Delsarte–Yudin and Cohn–Woo three-point bounds for 22 axes on ℝP⁴ with the Coulomb repulsion 1/r

N = 22 undirected axes in ℝ⁵ act as classical particles. Two at an angle θ have the distance r = sin θ. The energy E sums 1/r over all 231 pairs, and E₀ is its minimum.

Bounds are rounded outwards (lower ones down, upper ones up). The percentages that pairs and triples leave or close come from the printed bounds.

With t = cos²θ, a pair has f(t) = 1/(1 − t)^(1/2). The zonal polynomials of ℝP⁴ are P₁ = (5t − 1)/4, P₂ = (21t² − 14t + 1)/8, P₃ = (429t³ − 495t² + 135t − 5)/64, P₄ = (2431t⁴ − 4004t³ + 2002t² − 308t + 7)/128, … By the addition theorem, each structure factor S_k = 1 + (1/11) Σ_pairs P_k(t) is a sum of squares. For h = Σ c_k P_k,
E = 242 c₀ − 11 h(1) + Σ_pairs (f − h) + 11 Σ_(k≥1) c_k S_k,
so E₀ ≥ 242 c₀ − 11 h(1) if h ≤ f and c₁, c₂, … ≥ 0.

Where should h touch f? The uniform moments are ⟨t^j⟩ = 1/5, 3/35, 1/21, … If S₁ to S_m vanished, a particle's 21 partners would have Σ t^j = 22⟨t^j⟩ − 1 = 17/5, 31/35, 1/21, … up to j = m. Rule m, the Gauss or Radau quadrature for these sums, puts w partners at each root t of a polynomial. As f's derivatives are nonnegative, its Hermite interpolant there is an h ≤ f. Each has c_k ≥ 0, and proves E₀ ≥ 11 Σ w f. The last column is the rule's own 1 + Σ w P_(m+1)(t), which no real configuration can make negative. All entries are calculated from the unrounded t and w.
m | polynomial | t (w) | f(t) | lower bound | S_(m+1)
1 | 105t − 17 | 0.162 (21) | 1.092 | 252.32 | −0.88
2 | t(119t − 31) | 0 (7.95), 0.261 (13.05) | 1.000, 1.163 | 254.383 | 1.2
At m = 3, 147t² + 42t − 13 has a root outside (0, 1). Rule 2 has S₄ = 1.7, S₅ = 0.0092, S₆ = 1.6, S₇ = 0.97, S₈ = 0.82, and nothing negative up to k = 14, so by duality those degrees add nothing.

For an explicit h of degree 2, round the nodes to 0, 0.25, 0.25 (doubled where h is tangent). Calculated unrounded and shown to 5 decimals, f's divided differences are
order 0: 1, 1.1547, 1.1547
order 1: 0.6188, 0.7698
order 2: 0.60399
h = 1 + 0.6188t + 0.60399t(t − 0.25)
= 1 + 0.4678t + 0.60399t²
= 1.14533 + 0.69637 P₁ + 0.23009 P₂.
Here f − h = t(t − 0.25)² f⁽³⁾(ξ)/6 ≥ 0, h(1) = 2.0718 and E₀ ≥ 254.38.

Could real particles follow rule 2? Call its shells A, B. The polynomials ℓ_a = Σ ℓ_ak P_k that are 1 on shell a and 0 on the others are 0.2323 − 3.071 P₁, 0.7677 + 3.071 P₁. Sums of their products would be uniform averages, so a pair in shell c, at t, would carry 22 Σ ℓ_ak ℓ_bk P_k(t)/n_k − ℓ_a(1)δ_bc − ℓ_b(1)δ_ac triangles with the other sides a and b, where n_k = 1, 14 counts harmonics. The table uses the unrounded t and ℓ.
ab on c | Gram determinant (best signs) | count
AA on A | 1 | 3.159
AB on A | 0.739 | 3.789
BB on A | 0.479 | 9.262
AA on B | 0.739 | 2.308
AB on B | 0.479 | 5.641
BB on B | 0.484 | 6.411
The counts aren't all integers.

For three distinct particles x, y, z let u = x·y, v = x·z, p = y·z − uv and q = (1 − u²)(1 − v²). The zonal polynomials of the azimuths about x become Q₀ = 1, Q₁ = p, Q₂ = (4p² − q)/3, Q₃ = 2p³ − pq, Q₄ = (16p⁴ − 12p²q + q²)/5, Q₅ = (16p⁵ − 16p³q + 3pq²)/3, … Averaged over triples, for i, j of the parity of k, M_k[i, j] = 20⟨u^i v^j Q_k⟩ + ⟨u^(i+j) (1 − u²)^k⟩ is positive semidefinite, by the same addition theorem, and the Gram determinant requires q ≥ p². A semidefinite program adds this up to total degree D, and interval arithmetic verifies its bound.
D | moments | nearest shells t (w) with w > 0.06, uncertified | lower bound | seconds
8 | 14 | 0 (7.9), 0.26 (13.1) | no gain | 0.1
12 | 33 | 0 (7.6), 0.09 (0.8), 0.26 (12.5), 0.35 (0.2) | 254.400 | 0.3
16 | 63 | 0.0002 (7), 0.05 (1.3), 0.2 (1.2), 0.27 (11.5) | 254.411 | 0.9
20 | 107 | 0.0003 (7.4), 0.05 (0.4), 0.16 (1.6), 0.27 (11.3), 0.35 (0.3) | 254.417 | 3.0
24 | 168 | 0.001 (7.7), 0.16 (1.4), 0.26 (9.1), 0.3 (2.8) | no gain | 42

The best of 1000 numerical descents has, numerically, 3 kinds of site (12 + 6 + 4), with t from 0.0001 to 0.348. Its verified energy gives 254.417 ≤ E₀ ≤ 254.549. Random positions average 272.14, so the correlation energy (the amount that the upper bound saves) is 17.59. Pairs alone leave 0.94% of the correlation energy. Triples close 0% of that at D = 8, 10.2% at D = 12, 16.9% at D = 16, 20.5% at D = 20 and 20.5% at D = 24, leaving 0.75%.

At D = 16 the gain over pairs (uncertified) falls to 90% without q ≥ p², 40% without M₁, 2% without M₂, 55% without M₃, 89% without M₄ and 75% without M₅. It stays above 95% without M₀. These tests don't cover the other constraints. At D = 20, S₁ to S₄ are 0, 0.00039, 1.3, 1.7 in the relaxed optimum (where 0 means under 10⁻⁴) and 3.4×10⁻⁶, 0.0016, 1.4, 1.3 in the trial. On the trial, the certificate's slack comes from M₅ (37%), penalized triangles (36%), M₇ (17%) and smaller terms (10%). No pair's slack can exceed the gap, so interval bounds on it show that a ground state has every r ≥ 0.28.